Slicing a valley into transverse oscillators

(a) A particle in two dimensions has H = −∇² + V with V = x⁴ − x² + (x⁴/2 + 4)²y² (ħ²/2m = 1). E₀ is its lowest energy. Bound E₀ from below by solving for y at fixed x, and from above by a trial state.
(b) As in (a), with V = 2x⁴ − x² + (x⁴/2 + 4)²y².
(c) As in (a), with V = 3x⁴ − x² + (x⁴/2 + 4)²y².

Bounds are rounded outwards (lower ones down, upper ones up). Gaps and percentages come from the rounded numbers as printed.

(a) At fixed x the y oscillator has energy at least x⁴/2 + 4. So E₀ is at least the lowest level of a particle on the line, for which now V = 3x⁴/2 − x² + 4. Its ground state is even, so work on x > 0. For real W(x), integrating ‖ψ′ + Wψ‖² by parts gives H = A†A + U, with A = d/dx + W and U = V + W′ − W² (W(0) = 0 leaves no boundary term). As A†A ≥ 0, E₀ ≥ inf U, and a number lies under U if the difference can be written with no negative term.

With W = ax, U = 3x⁴/2 − (a² + 1)x² + a + 4, and inf U is largest near a = 0.862. For W = x,
  W′ = 1 and W² = x²
  U = 3x⁴/2 − 2x² + 5
  U − 13/3 = 3x⁴/2 − 2x² + 2/3 = (3/2)(x² − 2/3)² ≥ 0
so E₀ ≥ 13/3 > 4.333.

With W = bx² + ax, U = (3/2 − b²)x⁴ − 2abx³ − (a² + 1)x² + 2bx + a + 4, and inf U is largest near a = 0.704 and b = 0.561. For W = 3x²/5 + 7x/10,
  W′ = 6x/5 + 7/10 and W² = 9x⁴/25 + 21x³/25 + 49x²/100
  U = 57x⁴/50 − 21x³/25 − 149x²/100 + 6x/5 + 47/10
  U − 47/10 = 57x⁴/50 − 21x³/25 − 149x²/100 + 6x/5 = (57/50)x²(x − 11/12)² + (5/4)x(x − 47/48)² + 71x/46080 ≥ 0
so E₀ ≥ 47/10 = 4.7.

Upper bound, in the plane. Under ψ², let x and y be independent Gaussians with variances α and β, and means 0. The Gaussian has ⟨H⟩ = 1/(4α) + 1/(4β) + 3α² − α + β(105α⁴/4 + 12α² + 16), and α = 1/3 and β = 1/8 give E₀ ≤ 3/4 + 2 + 1907/864 = 4283/864 < 4.958.

So 4.700 ≤ E₀ ≤ 4.958, a gap of 5.0% of the zero-point energy (5.13). Numerically (uncertified) E₀ ≈ 4.8777. On the same scale the lower bounds 4.333 and 4.700 miss it by 11% and 3.5%, and the upper by 1.6%. The problem on the line has its level near 4.8715, so slicing causes 3.5% of the best lower bound's miss.

(b) At fixed x the y oscillator has energy at least x⁴/2 + 4. So E₀ is at least the lowest level of a particle on the line, for which now V = 5x⁴/2 − x² + 4.

With W = ax, U = 5x⁴/2 − (a² + 1)x² + a + 4, and inf U is largest near a = 1.11. For W = x,
  W′ = 1 and W² = x²
  U = 5x⁴/2 − 2x² + 5
  U − 23/5 = 5x⁴/2 − 2x² + 2/5 = (5/2)(x² − 2/5)² ≥ 0
so E₀ ≥ 23/5 = 4.6.

With W = bx² + ax, U = (5/2 − b²)x⁴ − 2abx³ − (a² + 1)x² + 2bx + a + 4, and inf U is largest near a = 0.972 and b = 0.670. For W = 7x²/10 + 19x/20,
  W′ = 7x/5 + 19/20 and W² = 49x⁴/100 + 133x³/100 + 361x²/400
  U = 201x⁴/100 − 133x³/100 − 761x²/400 + 7x/5 + 99/20
  U − 79/16 = (x − 5/6)²(201x²/100 + 101x/50 + 9/500) + 151x²/3000 + 49x/1800 ≥ 0
so E₀ ≥ 79/16 > 4.937.

Upper bound, in the plane. The Gaussian has ⟨H⟩ = 1/(4α) + 1/(4β) + 6α² − α + β(105α⁴/4 + 12α² + 16), and α = 1/4 and β = 1/8 give E₀ ≤ 1 + 2 + 1/8 + 17257/8192 = 42857/8192 < 5.232.

So 4.937 ≤ E₀ ≤ 5.232, a gap of 5.6% of the zero-point energy (5.29). Numerically (uncertified) E₀ ≈ 5.1608. On the same scale the lower bounds 4.600 and 4.937 miss it by 11% and 4.2%, and the upper by 1.3%. The problem on the line has its level near 5.1574, so slicing causes 1.5% of the best lower bound's miss.

(c) At fixed x the y oscillator has energy at least x⁴/2 + 4. So E₀ is at least the lowest level of a particle on the line, for which now V = 7x⁴/2 − x² + 4.

With W = ax, U = 7x⁴/2 − (a² + 1)x² + a + 4, and inf U is largest near a = 1.30. For W = x,
  W′ = 1 and W² = x²
  U = 7x⁴/2 − 2x² + 5
  U − 33/7 = 7x⁴/2 − 2x² + 2/7 = (7/2)(x² − 2/7)² ≥ 0
so E₀ ≥ 33/7 > 4.714.

With W = bx² + ax, U = (7/2 − b²)x⁴ − 2abx³ − (a² + 1)x² + 2bx + a + 4, and inf U is largest near a = 1.16 and b = 0.763. For W = 4x²/5 + 23x/20,
  W′ = 8x/5 + 23/20 and W² = 16x⁴/25 + 46x³/25 + 529x²/400
  U = 143x⁴/50 − 46x³/25 − 929x²/400 + 8x/5 + 103/20
  U − 103/20 = 143x⁴/50 − 46x³/25 − 929x²/400 + 8x/5 = (143/50)x²(x − 3/4)² + (49/20)x(x − 629/784)² + 5767x/250880 ≥ 0
so E₀ ≥ 103/20 = 5.15.

Upper bound, in the plane. The Gaussian has ⟨H⟩ = 1/(4α) + 1/(4β) + 9α² − α + β(105α⁴/4 + 12α² + 16), and α = 1/4 and β = 1/8 give E₀ ≤ 1 + 2 + 5/16 + 17257/8192 = 44393/8192 < 5.420.

So 5.150 ≤ E₀ ≤ 5.420, a gap of 5.0% of the zero-point energy (5.45). Numerically (uncertified) E₀ ≈ 5.3633. On the same scale the lower bounds 4.714 and 5.150 miss it by 12% and 3.9%, and the upper by 1.0%. The problem on the line has its level near 5.3609, so slicing causes 1.1% of the best lower bound's miss.